Orientation of ClBeBr in 100 kV/cm and 15 GW/cm²

Treat ClBeBr as a rigid linear rotor with B = 1.45 GHz. A static field of 100 kV/cm acts on its dipole of 0.12 D, and a nonresonant laser of 15 GW/cm², polarized along that field, acts on its polarizability anisotropy of 3.6 Å³ (B3LYP/def2-TZVPPD). The coupling is 0.5034 GHz per D·kV/cm and 0.3163 GHz per Å³·GW/cm². In units of B, rounded, with constants dropped and nuclear spin ignored,

H = J² − 4.17 cos θ − 11.8 cos²θ,

where θ is the angle between axis and field. The angular momentum J has projection M = 3 on the field. Bound the lowest energy E in this sector, and its ⟨cos θ⟩. All claims are about this model, not about experiment.

Bounds, including derived ones and the tabulated min U and max U, are rounded outwards (lower ones down, upper ones up). Slacks come from the printed numbers.

Put c = cos θ and write the state's θ dependence as (1 − c²)^(3/2)f(c). Then H takes f to −(1 − c²)f″ + 8cf′ + (12 − 4.17c − 11.8c²)f. Dropping the derivatives gives E ≥ −3.97, from c = 1. The field-free state f = 1 has ⟨c⟩ = 0 and ⟨c²⟩ = 1/9, so E ≤ 10.6889.

For f = exp(∫W dc) the local energy is

U = 12 − 4.17c − 11.8c² + 8cW − (1 − c²)(W′ + W²),

and Barta's inequalities put E between its least and greatest values on [−1, 1]. The least is concave in W, so finding a good polynomial W is a convex problem.

W = 0.5 gives U = 11.75 − 0.17c − 11.55c², with minima 0.4 at c = −1 and 0.03 at c = 1.

W = 0.689 + 1.4c gives U ≈ 10.1253 − 0.5872c − 0.6853c² + 1.9292c³ + 1.96c⁴, with minima 9.967 at c = −0.84 and 9.948 at c = 0.35.

W = 0.6893 + 1.403c − 0.32c² gives U ≈ 10.12187 + 0.05022c − 0.22512c² − 0.3679c³ + 1.42486c⁴ − 0.89792c⁵ + 0.1024c⁶, with minima 10.1074 at c = −0.24 and 10.1073 at c = 0.5.

In the table, Ritz's upper bound uses a polynomial f of one degree more than W. Degree 25 gives E ≤ 10.13136324, which is 0.558 below the field-free state's energy. Slack is the distance from min U up to that bound, relative to 0.558. The moments are those of the dual optimum, an uncertified distribution on the lowest points of U.

degree of W | min U | slack | max U | Ritz | ⟨c⟩ | ⟨c²⟩ | time
0 | 0 | 1820% | 11.8 | 10.39 | 0.000 | 1.000 | 20 ms
1 | 9.94 | 34% | 12.8 | 10.154 | 0.228 | 0.187 | 50 ms
2 | 10.107 | 4.4% | 12.7 | 10.1344 | 0.172 | 0.164 | 60 ms
3 | 10.116 | 2.8% | 11.5 | 10.13150 | 0.181 | 0.164 | 80 ms
5 | 10.13038 | 0.18% | 10.204 | 10.13136349 | 0.183 | 0.160 | 100 ms
7 | 10.131321 | 0.0076% | 10.182 | 10.13136324 | 0.183 | 0.160 | 200 ms
10 | 10.1313622 | 0.00019% | 10.13150 | 10.13136324 | 0.183 | 0.160 | 300 ms

The state of degree 25 has ⟨c⟩ = 0.183 and ⟨c²⟩ = 0.160. Altogether 10.1313622 ≤ E ≤ 10.13136324, or about 14.69 GHz for ClBeBr. Ritz's bound is at least as close as Barta's in every row. The constant W = 4.17/8 would make U flat, and the bound exact, if the cos²θ coupling were W² ≈ 0.272 in place of 11.8.

E is concave in the coupling x = 4.17 of cos θ, with slope −⟨cos θ⟩. Lower bounds on either side (each from its own W), with the Ritz bound at x (rounded up), therefore enclose the slope. W of degree 0 gives E ≥ −1 at x = −25.83 and E ≥ −4 at 34.17, so (−1 − 11)/30 ≤ ⟨cos θ⟩ ≤ (11 + 4)/30, or −0.40 ≤ ⟨cos θ⟩ ≤ 0.50. W of degree 1 gives E ≥ 10.42 at x = 1.17 and E ≥ 9.11 at 7.17, so (10.42 − 10.14)/3 ≤ ⟨cos θ⟩ ≤ (10.14 − 9.11)/3, or 0.09 ≤ ⟨cos θ⟩ ≤ 0.35. W of degree 10 gives E ≥ 10.133187 at x = 4.16 and E ≥ 10.1295335 at 4.18, so (10.133187 − 10.1313633)/0.01 ≤ ⟨cos θ⟩ ≤ (10.1313633 − 10.1295335)/0.01, or 0.18237 ≤ ⟨cos θ⟩ ≤ 0.18298. The mean dipole of ClBeBr along the field is between 0.021884 and 0.021958 D.

Gaps and ratios use the printed bounds unless stated. Intermediate decimals and uncertified values are each rounded from full precision. The final lower bound is the table's at degree 10.